Bounds on the pair-binding energy of a triakis tetrahedron in the attractive Hubbard model

The eight sites have one orbital each, and the 18 bonds are 1–2–3–4, 1–3, 1–4, 1–5, 1–6, 1–7, 2–4, 2–5, 2–6, 2–8, 3–5, 3–7, 3–8, 4–6, 4–7 and 4–8. The Hamiltonian is H = −t Σ hᵢⱼ + U Σ nᵢ↑nᵢ↓, where hᵢⱼ = Σσ (c†ᵢσ cⱼσ + h.c.) hops along a bond. Here t = −1 and U = −8, so energies are in units of |t|.

E(N) is the lowest energy of this finite lattice model with N electrons and any spin. We bound Δ = E(8) + E(6) − 2E(7).

Bounds are rounded outwards (lower ones down, upper ones up). Differences and percentages come from the printed numbers.

The one-electron levels are −1.854, −1.618 (three times), 0.618 (three times) and 4.854, so seven free electrons leave an open shell, with five in the three orbitals at −1.618.

energy | N = 6 | N = 7 | N = 8 | second difference
free electrons | −10.180 | −11.798 | −13.416 | 0.000
least interaction energy | −24 | −24 | −32 | −8
best determinant found (upper bounds) | −26.963 | −29.660 | −35.701 | −3.344
Lanczos vector (upper bounds) | −27.929 | −30.318 | −36.788 | −4.081

The Lanczos vectors have spins 0, 1/2 and 0. To prove Δ < 0, a lower bound on E(7) must exceed the mean of its neighbours' upper bounds, −32.3585. For each N we minimize ⟨H⟩ over moments for which ⟨A†B⟩ is a positive semidefinite matrix and ⟨A†(Σnᵢ − N)⟩ = 0, averaging over the 24 permutations of the sites that preserve H, and verify the dual solution in interval arithmetic. For N = 7 every multiplet has a member with total Sᶻ = ½, so that is fixed too. At odd N, operators that lead to an impossible sector are set to annihilate the state. Rung 0 draws A and B from 1, cᵢσ, nᵢ, nᵢ↑nᵢ↓, cᵢ↑cᵢ↓ and the spins Sᵢ, and each later rung adds a family, all together with adjoints, spin-rotated images and i ↔ j.

rung | added | most moments | seconds | E(6) ≥ | E(7) ≥ | E(8) ≥ | Δ ≥ | Δ ≤
0 | – | 52 | 0.1 | −34.181 | −35.799 | −45.417 | −18.962 | 6.881
1 | nᵢ↓cᵢ↑ on the 8 sites | 72 | 0.1 | −28.971 | −31.628 | −37.978 | −6.313 | −1.461
2 | c†ⱼ↓cᵢ↑cᵢ↓ on the 18 bonds | 177 | 0.3 | −28.761 | −31.496 | −37.709 | −5.834 | −1.725
3 | nᵢcⱼ↑ on the 18 bonds | 316 | 0.8 | −28.108 | −30.788 | −37.002 | −4.474 | −3.141
4 | c†ᵢσ cⱼσ′ and cᵢσ cⱼσ′ on the 18 bonds | 410 | 1.4 | −28.107 | −30.777 | −36.996 | −4.467 | −3.163
5 | c†ₖ↓cᵢ↑cᵢ↓ on the 10 pairs i, k two bonds apart | 512 | 2.3 | −28.054 | −30.670 | −36.916 | −4.334 | −3.377
6 | nᵢcₖ↑ on the 10 pairs i, k two bonds apart | 558 | 3.6 | −28.020 | −30.605 | −36.894 | −4.278 | −3.507
7 | Sᶻᵢcⱼ↑ + S⁻ᵢcⱼ↓ on the 18 bonds | 815 | 8.1 | −27.996 | −30.560 | −36.884 | −4.244 | −3.597

Rung 1 is the first to prove Δ < 0, so no chemical potential makes N = 7 the ground state. Moving one electron between two separate copies that hold 7 each lowers their total energy by 3.597 to 4.244. Rung 5 shows that the determinants' −3.344 is too high. The last brackets on the three energies are 0.067, 0.242 and 0.096 wide, which makes that on Δ 0.647 wide, or 16% of the trial states' |Δ|.

Rung 7 gives these bounds when it is told less about the sector. With only the mean number fixed, it admits an equal mixture of 6 and 8 electrons, so no list of operators could prove Δ < 0.

rung 7 with | E(6) ≥ | E(7) ≥ | E(8) ≥ | Δ ≥ | Δ ≤
no condition on Sᶻ | −27.996 | −32.498 | −36.884 | −4.244 | 0.279
only ⟨Σnᵢ⟩ = N | −27.996 | −32.498 | −36.884 | −4.244 | 0.279

These are some of the last rung's uncertified moments, with the symmetry-averaged trial states' in brackets.

moment | N = 6 | N = 7 | N = 8
⟨n₁⟩ | 1.148 (1.175) | 1.336 (1.552) | 1.483 (1.526)
⟨n₅⟩ | 0.352 (0.325) | 0.414 (0.198) | 0.517 (0.474)
Σ⟨nᵢ↑nᵢ↓⟩ | 2.655 (2.656) | 2.751 (2.735) | 3.514 (3.509)

Around other electron numbers, rung 7 gives:

N | E(N) ≥ | E(N) ≤ | Δ ≥ | trial Δ | Δ ≤
3 | −11.472 | −11.448 | – | – | –
4 | −18.813 | −18.789 | 4.951 | 5.194 | 5.242
5 | −21.155 | −20.936 | −4.937 | −4.846 | −4.408
6 | −27.996 | −27.929 | 4.143 | 4.604 | 4.738
7 | −30.560 | −30.318 | −4.244 | −4.081 | −3.597
8 | −36.884 | −36.788 | 3.958 | 4.579 | 4.771
9 | −39.058 | −38.679 | −4.425 | −4.230 | −3.472
10 | −44.899 | −44.800 | 3.701 | 4.397 | 4.595
11 | −46.841 | −46.524 | – | – | –